Exactly solvable pieces for the spin-1/2 Heisenberg model on the diamond lattice

Spins 1/2 sit on the infinite diamond lattice. Its 3D cell has two sites (A1, A2), and A2(1,0,0) is A2 shifted by (1,0,0) cells. Each cell's four bonds are equivalent, with J = 1: A1–A2, A1–A2(1,0,0), A1–A2(0,1,0), A1–A2(0,0,−1).
H = Σ J Sᵢ·Sⱼ counts each bond once, with ħ = 1. Bound the ground-state energy per site, e.

Decimal bounds are rounded outwards (lower ones down, upper ones up). Gaps and percentages come from the printed numbers.

Let c be the mean of ⟨S·S⟩ over the bonds. There are 2 bonds per site, so e = 2c. An operator inequality on a small piece, averaged over its symmetry copies, constrains c in any state. Minimizing e under such constraints gives a lower bound. A piece's sites are numbered as listed, and a sum of spins shares its letter with its quantum number.

Single bonds allow −3/4 ≤ c ≤ 1/4, so e ≥ −3/2, with the optimum c = −3/4.

Stars.
(a) On the four-arm star {A1, A2, A2(1,0,0), A2(0,1,0), A2(0,0,−1)}, K = S₂+S₃+S₄+S₅ and T = S₁+K give S₁·K = (1/2)T(T+1) − (1/2)K(K+1) − 3/8, with minimum −3/2 at (K, T) = (2, 3/2) (next −1 at (1, 1/2), then 0 at (0, 1/2)). Its four bonds give 4c ≥ −3/2, which the last optimum's −3 violates.
By (a), e = (1/2)(4c) ≥ −3/4, now at c = −3/8.

Trial states give upper bounds.
Put A2 down and A1 up in every cell. Then 4 of 4 bonds are antiparallel, so c = −1/4 and e ≤ −1/2 = −0.5.
On each antiparallel bond, with i up and j down, now apply exp(−2iθ SˣᵢSʸⱼ), and write s = sin θ, u = cos θ. These gates commute, and a partner of spin S shortens a site's mean spin by u^(2S). Summing 2S over a site's partners gives m = 4. With g = uᵐ⁻¹, a gated bond's ⟨S·S⟩ is multiplied by gᵢgⱼ + s(gᵢ + gⱼ):
  c = −(1/4)u⁶ − (1/2)su³
At s = 0.27, c ≈ −0.3197 and e ≤ −0.6394.

Each row keeps the pieces above it, except in the last column. Gaps run from the exact fractions above to the −0.6394 of the gated state, relative to its magnitude.
pieces added | inequalities kept for these pieces (the strongest for each left side) | e ≥ | gap | e ≥ from these and single bonds
single bonds | 2 | −1.5000 | 135% | −1.5000
stars | 1 | −0.7500 | 17% | −0.7500

So −0.7500 ≤ e ≤ −0.6394.